Grand potential of free fermions on a two-dimensional net with coordination 5 and 6 at T = 1/2

The infinite net has sites A, B, C and D in each cell (r₁,r₂). The bonds are A–A(0,1), A–B(−1,0), A–C, A–C(0,−1), B–B(0,1), B–D, B–D(0,−1), C–C(0,1), C–D, C–D(0,−1), D–D(0,1) and their translates, where a bare letter means cell 0. Spinless fermions hop with the one-particle matrix h, whose elements are −1 on every bond, at zero chemical potential. With Boltzmann's constant 1, bound W = −T ln 2 − Ω, where Ω is the grand potential per site.

Bounds are rounded outwards (lower ones down, upper ones up), and the gaps between them come from the printed numbers.

Over h's eigenvalues ε, Ω = ⟨ε⟩/2 − T⟨ln 2cosh(ε/2T)⟩. So W is the mean of g(x) = (1/2) ln cosh(√x) over the spectrum of x = h². As a sum of T ln(1 + x/ν²) over Matsubara frequencies ν, g has derivatives of alternating sign. The largest absolute row sum of h is 6, so x ≤ 36.

Summing the squares in a row of hᵏ gives the diagonal of h²ᵏ.
At A and B, h²: 5×1² = 5; h⁴: 5² + 7×2² + 8×1² = 61; h⁶: 2×13² + 2×12² + 11² + 4×6² + 2×5² + 14×3² + 3×2² + 6×1² = 1085; h⁸: 61² + 2×48² + 44² + 2×40² + 2×32² + 2×31² + 2×29² + 2×24² + 2×22² + 3×16² + 2×15² + 4×12² + 2×9² + 5×8² + 6×6² + 8×4² + 4×3² + 6×1² = 23899.
At C and D, h²: 6×1² = 6; h⁴: 6² + 11×2² + 6×1² = 86; h⁶: 4×15² + 2×13² + 12² + 7×6² + 2×5² + 10×3² + 2×2² + 6×1² = 1788; h⁸: 86² + 2×60² + 2×57² + 4×48² + 44² + 2×40² + 2×33² + 2×31² + 2×22² + 2×16² + 2×15² + 4×12² + 2×9² + 6×8² + 4×6² + 8×4² + 4×3² + 6×1² = 42912.

For k = 0, 1, …, the moments mₖ = ⟨xᵏ⟩ begin 1, 11/2, 147/2, 2873/2, 66811/2, 1683411/2, 44198253/2, 1189136491/2. The means of (36 − x)xᵏ begin 61/2, 249/2, 2419/2, 36617/2, 721785/2, 16404543/2.

A Gauss, Radau or Lobatto rule replaces the spectrum by a few weighted nodes with the same moments up to order K, fixing none, one or both ends of x's range as nodes. The others are the roots of a polynomial that is orthogonal under the weight which vanishes at those ends. The rule integrates a Hermite interpolant of g, whose remainder has one sign, so rules with a node at 0 give lower bounds and the others upper bounds.
K = 1: Lobatto gives (61/72) g(0) + (11/72) g(36), so W ≥ 0.405.
   Gauss gives g(11/2), so W ≤ 0.831.
K = 2: Radau gives (173/294) g(0) + (121/294) g(147/11), so W ≥ 0.609.
   Radau gives 0.9556 g(249/61) + (173/3894) g(36) ≈ 0.6425 + 0.1179, so W ≤ 0.761.
K = 3: Lobatto gives 0.4912 g(0) + 0.4876 g(2419/249) + 0.02121 g(36) ≈ 0 + 0.591 + 0.056, so W ≥ 0.647.
   Gauss, from the roots of 173x² − 4129x + 9994, gives 0.8496 g(2.734) + 0.15035 g(21.134) ≈ 0.4232 + 0.2935, so W ≤ 0.717.
K = 4: Radau, from the roots of 4997x² − 156295x + 783544, gives 0.3716 g(0) + 0.5451 g(6.270) + 0.08326 g(25.01) ≈ 0 + 0.495 + 0.179, so W ≥ 0.674.
   Radau, from the roots of 42779x² − 815653x + 1633036, gives 0.7917 g(2.273) + 0.19782 g(16.794) + 0.01051 g(36) ≈ 0.3414 + 0.3368 + 0.0279, so W ≤ 0.707.
K = 5: Lobatto, from the roots of x² − 27.9075x + 124.061, gives 0.3401 g(0) + 0.5542 g(5.549) + 0.1012 g(22.36) + 0.004523 g(36) ≈ 0 + 0.463 + 0.204 + 0.012, so W ≥ 0.679.
   Gauss, from the roots of 582402x³ − 22040123x² + 182587273x − 220901434, gives 0.6386 g(1.456) + 0.3001 g(9.798) + 0.06129 g(26.59) ≈ 0.1913 + 0.3660 + 0.1368, so W ≤ 0.695.

Gaps are relative to the last row's midpoint, W ≈ 0.688, and some odd K are skipped.
K | W ≥ | W ≤ | gap/W
6 | 0.6843 | 0.6918 | 1.1%
7 | 0.6856 | 0.6895 | 0.57%
8 | 0.6869 | 0.6890 | 0.31%
10 | 0.68756 | 0.68810 | 0.078%
12 | 0.68772 | 0.68788 | 0.023%
14 | 0.687778 | 0.687822 | 0.0064%
16 | 0.687790 | 0.687804 | 0.0020%
18 | 0.6877948 | 0.6877984 | 0.00052%
20 | 0.6877959 | 0.6877970 | 0.00016%
These rules and 20 exact moments took 0.3 s. The high-temperature series begins 11/8 − 49/16 + 2873/180 − 1135787/10080 ≈ −98.40, with growing terms. Over a range of T, K = 8 gives:
T | W ≥ | W ≤
2 | 0.306884 | 0.306885
1 | 0.499802 | 0.499830
1/2 | 0.6869 | 0.6890
1/4 | 0.813 | 0.828
1/8 | 0.880 | 0.912

Now reverse the hopping's sign on the bonds A–A(0,1) and A–C and their translates.
At A, h²: 5×1² = 5; h⁴: 5² + 8×1² = 33; h⁶: 3×7² + 2×6² + 2×2² + 22×1² = 249.
At B, h²: 5×1² = 5; h⁴: 5² + 5×2² + 8×1² = 53; h⁶: 2×13² + 2×10² + 7² + 4×6² + 2×5² + 6×3² + 14×1² = 849.
At C, h²: 6×1² = 6; h⁴: 6² + 5×2² + 6×1² = 62; h⁶: 2×13² + 2×11² + 2×7² + 3×6² + 3×4² + 4×3² + 3×2² + 14×1² = 896.
At D, h²: 6×1² = 6; h⁴: 6² + 10×2² + 6×1² = 82; h⁶: 2×15² + 4×13² + 12² + 2×6² + 2×5² + 2×4² + 4×3² + 12×1² = 1472.
The moments become 1, 11/2, 115/2, 1733/2, 31995/2, 651111/2, …, first differing at m₂. With the same K for both models, it takes K = 4 to prove that this lowers Ω, by W ≥ 0.723 against the old bound, W ≤ 0.707.